10 repelling beads joined by 10 springs

Classical beads a to j move in three dimensions. Each of the springs ab, bc, cd, cg, de, df, fg, fi, gh, ij has the energy r²/2, and each of the 45 pairs of beads adds 1/r², r being their distance. Springs can cross. Enclose the lowest energy E₀.

Bounds are rounded outwards (lower ones down, upper ones up), the best c down, and energies in other dimensions up. Gaps come from the printed bounds.

For any w > 0, 1/r² ≥ m(w) − wr²/2 with m = √(2w), and equality at w = 2/r⁴. Giving each pair a weight w leaves Σ m(w) plus a quadratic form in the positions, with the matrix Ω = L − L(w), where L is the springs' graph Laplacian and L(w) that of the weights. So Ω ⪰ 0 proves E₀ ≥ Σ m(w).

Equal weights. The degrees are 1, 2, 3, 3, 1, 3, 3, 1, 2, 1, and det(λ − L) = λ(λ − 2)(λ² − 4λ + 1)(λ² − 4λ + 2)(λ⁴ − 10λ³ + 31λ² − 34λ + 10). Its lowest nonzero root, 0.2679, must cover the eigenvalue 10w of L(w), so w = 0.02679 and E₀ ≥ 10.41.

Paths. There are 10, 12, 12, 8, 2, 1 pairs at graph distances D = 1, 2, 3, 4, 5, 6. Try w = c/D⁴. By Cauchy–Schwarz a pair's r² is at most D times the sum of r² along a shortest path, so it loads each spring there by c/D³, shared equally among such paths. The loads, divided by c, are
bc fi: 1 + 3/8 + 5/27 + 4/64 + 2/125 + 1/216 = 1.6433
cd cg df fg: 1 + 3/8 + 4/27 + 3/64 + 1/125 + (1/2)/216 = 1.5803
de gh: 1 + 2/8 + 3/27 + 3/64 = 1.408
ab ij: 1 + 1/8 + 2/27 + 3/64 + 1/125 + 1/216 = 1.2586
Loads up to 1 keep Ω ⪰ 0, so c ≈ 0.6085. The unrounded c gives m ≈ 1.1032, 0.2758, 0.1226, 0.0690, 0.0441, 0.0306 and E₀ ≥ 16.48. Testing Ω directly allows c = 0.6863, for 17.50.

Free weights. E is convex in the Gram matrix of the beads, so its minimum in 9 dimensions is easy to find, and its unrounded distances give the best w, here rounded down.
pairs | D | r | w | m
ab ij | 1 | 1.259 | 0.796 | 1.2617
bc fi | 1 | 1.385 | 0.543 | 1.0421
cd cg df fg | 1 | 1.390 | 0.536 | 1.0354
de gh | 1 | 1.311 | 0.676 | 1.1628
ac fj | 2 | 2.644 | 0.0409 | 0.2860
bd bg di gi | 2 | 2.580 | 0.0451 | 0.3003
ce ch ef fh | 2 | 2.478 | 0.053 | 0.3256
cf | 2 | 2.028 | 0.118 | 0.4858
dg | 2 | 1.900 | 0.153 | 0.5532
ad ag dj gj | 3 | 3.779 | 0.0098 | 0.1400
be bh ei hi | 3 | 3.297 | 0.0169 | 0.1838
bf ci | 3 | 3.413 | 0.0147 | 0.1715
dh eg | 3 | 3.212 | 0.0188 | 0.1939
ae ah ej hj | 4 | 4.300 | 0.00584 | 0.1081
af cj | 4 | 4.672 | 0.00419 | 0.0915
bi | 4 | 4.798 | 0.00377 | 0.0868
eh | 4 | 4.523 | 0.00477 | 0.0977
ai bj | 5 | 6.057 | 0.00148 | 0.0544
aj | 6 | 7.316 | 0.000698 | 0.0374
Ω has the diagonal 0.125, 0.517, 1.101, 0.97, 0.149, 1.101, 0.97, 0.149, 0.517, 0.125, and exact elimination finds only the positive pivots 0.125, 0.185, 0.265, 0.517, 0.03, 0.365, 0.09, 0.0008, 0.006. So E₀ ≥ 18.1615. Weights of 14 digits (<0.01 s) give 18.169003, and with the best of 150 descents in 3D,
18.169003 ≤ E₀ ≤ 18.169004.

Relative to the upper bound, the gap is 43% with equal weights, 9.3% with paths, 3.7% with the best c and under 0.0001% with free weights. The relaxed optimum spans 2 dimensions (numerically), with Σx² = 40.3, 12.0 along its principal axes. In a ground state the form ½ Σ Ω_ij x_i·x_j of the 14-digit weights can't exceed their gap, 1×10⁻⁶. Past its lowest 3, the eigenvalues of that Ω exceed 0.010, so the squared distances from a plane sum to at most 0.0002. In 1D the best found is 32.141.